The order of the low levels of He₂H₂⁴⁺ (line, R = 0.8 bohr)

Two electrons move in the continuum around fixed nuclei: He(1), H(1), He(2) and H(2) lie on a line in that order, with spacing R, where R = 0.8. In atomic units Ĥ = h₁ + h₂ + 1/r₁₂, with h = −∇²/2 − 2/r_He(1) − 1/r_H(1) − 2/r_He(2) − 1/r_H(2). Energies omit the nuclear repulsion, 3·2/0.8 + 1/1.6 + 4/1.6 + 2/2.4 ≈ 11.458. The point group is C∞v, of whose rotations about the z axis only multiples of 45° are used to sort the states. Levels are numbered 1¹Σ⁺, 2¹Σ⁺, … in each sector. How much of their order can be proved?

Bounds are rounded outwards (lower ones down, upper ones up). Gaps come from the printed numbers.

The states of h below −0.79 are counted by the eigenvalues above 1 of its Birman–Schwinger kernel. Expanding that in 2024 Sturmians, with a bound on the rest, shows that eigenvalue number 32 is at most 0.982, so there are only 31: 11×σ + 6×π + 3×δ + φ. Gaussian orbitals |i⟩ approximate those, and 3×σ + 2×π more allow for correlation. Bounds on their residuals prove h ≥ Σ eᵢ|i⟩⟨i| − 0.79(1 − P), where P projects on all 38. These are the main ones used below, with their radius about the centre of charge, their mean inverse distance from each kind of centre (which shows where they sit) and their e:

orbital | √⟨r²⟩ | ⟨1/r_He(1)⟩ | ⟨1/r_H(1)⟩ | ⟨1/r_He(2)⟩ | ⟨1/r_H(2)⟩ | e
1σ | 0.846 | 0.99 | 1.55 | 1.85 | 0.94 | −5.826
2σ | 1.16 | 1.72 | 1.18 | 1.20 | 0.81 | −4.685
3σ | 1.56 | 0.87 | 1.00 | 0.95 | 1.18 | −2.926
1π | 1.44 | 0.69 | 0.87 | 0.84 | 0.62 | −2.867
4σ | 1.9 | 0.64 | 0.64 | 0.75 | 0.55 | −2.247
5σ | 2.4 | 0.66 | 0.67 | 0.63 | 0.52 | −1.981

Without repulsion a configuration has its bare energy, the sum of its e. A state with an electron outside P is only known to lie above −5.826 − 0.79 = −6.616, a ceiling on every bound from these orbitals. Bazley's projection restores part of the repulsion: by Cauchy–Schwarz, 1/r₁₂ is at least the operator that is (Q r₁₂ Q)⁻¹ on a set Q of configurations and 0 elsewhere, so that replacement lowers every level. Here Q holds all 1444 products, and the true Ĥ in the same space gives upper bounds (67 s). Each gap is relative to the level's distance below the one-electron ion at −5.823.

level | leading configuration (uncertified) | its bare energy | lower | upper | gap
1¹Σ⁺ | (1σ)² 94% | −5.826 − 5.826 = −11.652 | −10.578 | −10.519 | 1.3%
1³Σ⁺ | 1σ 2σ 99% | −5.826 − 4.685 = −10.511 | −9.838 | −9.822 | 0.40%
2¹Σ⁺ | 1σ 2σ 93% | −5.826 − 4.685 = −10.511 | −9.402 | −9.295 | 3.1%
3¹Σ⁺ | (2σ)² 84% | −4.685 − 4.685 = −9.370 | −8.453 | −8.367 | 3.4%
2³Σ⁺ | 1σ 3σ 97% | −5.826 − 2.926 = −8.752 | −8.084 | −8.059 | 1.1%
1³Π | 1σ 1π 98% | −5.826 − 2.867 = −8.693 | −8.026 | −8.007 | 0.87%
1¹Π | 1σ 1π 95% | −5.826 − 2.867 = −8.693 | −7.927 | −7.883 | 2.1%
4¹Σ⁺ | 1σ 3σ 83% | −5.826 − 2.926 = −8.752 | −7.898 | −7.806 | 4.6%
3³Σ⁺ | 1σ 4σ 95% | −5.826 − 2.247 = −8.073 | −7.525 | −7.506 | 1.1%
5¹Σ⁺ | 1σ 4σ 83% | −5.826 − 2.247 = −8.073 | −7.484 | −7.435 | 3.0%
4³Σ⁺ | 1σ 5σ 93% | −5.826 − 1.981 = −7.807 | −7.338 | −7.316 | 1.5%

The same calculation puts every other level at −7.304 or above, so exactly 5·1 + 1·2 + 4·3 + 1·6 = 25 states lie lower, counting each level's spin and spatial degeneracy. The proved order is 1¹Σ⁺ < 1³Σ⁺ < 2¹Σ⁺ < 3¹Σ⁺ < 2³Σ⁺ < 1³Π < {1¹Π, 4¹Σ⁺} < 3³Σ⁺ < 5¹Σ⁺ < 4³Σ⁺, with overlapping enclosures in braces. Repulsion puts 1³Π below 4¹Σ⁺, although 1σ 1π starts 0.059 above 1σ 3σ.

Separate Temple–Lehmann bounds with correlated Gaussians narrow 1¹Σ⁺ to [−10.524656, −10.524517], 1³Σ⁺ to [−9.8233609, −9.8232980] and 1³Π to [−8.009995, −8.009320].

Where one configuration makes up at least half of both a triplet and a singlet of the same symmetry, the best of these enclosures test Hund's rule. The means are those of the pure configuration in each spin:

configuration | levels | ⟨r₁₂⟩ | ⟨1/r₁₂⟩ | singlet − triplet | lower level
1σ 2σ | 1³Σ⁺, 2¹Σ⁺ | 1.62, 1.05 | 0.702, 1.30 | [0.4212980, 0.5283609] | triplet
1σ 3σ | 2³Σ⁺, 4¹Σ⁺ | 1.63, 1.52 | 0.722, 0.979 | [0.161, 0.278] | triplet
1σ 1π | 1³Π, 1¹Π | 1.64, 1.45 | 0.713, 0.888 | [0.082320, 0.126995] | triplet
1σ 4σ | 3³Σ⁺, 5¹Σ⁺ | 1.98, 1.96 | 0.587, 0.677 | [0.022, 0.090] | triplet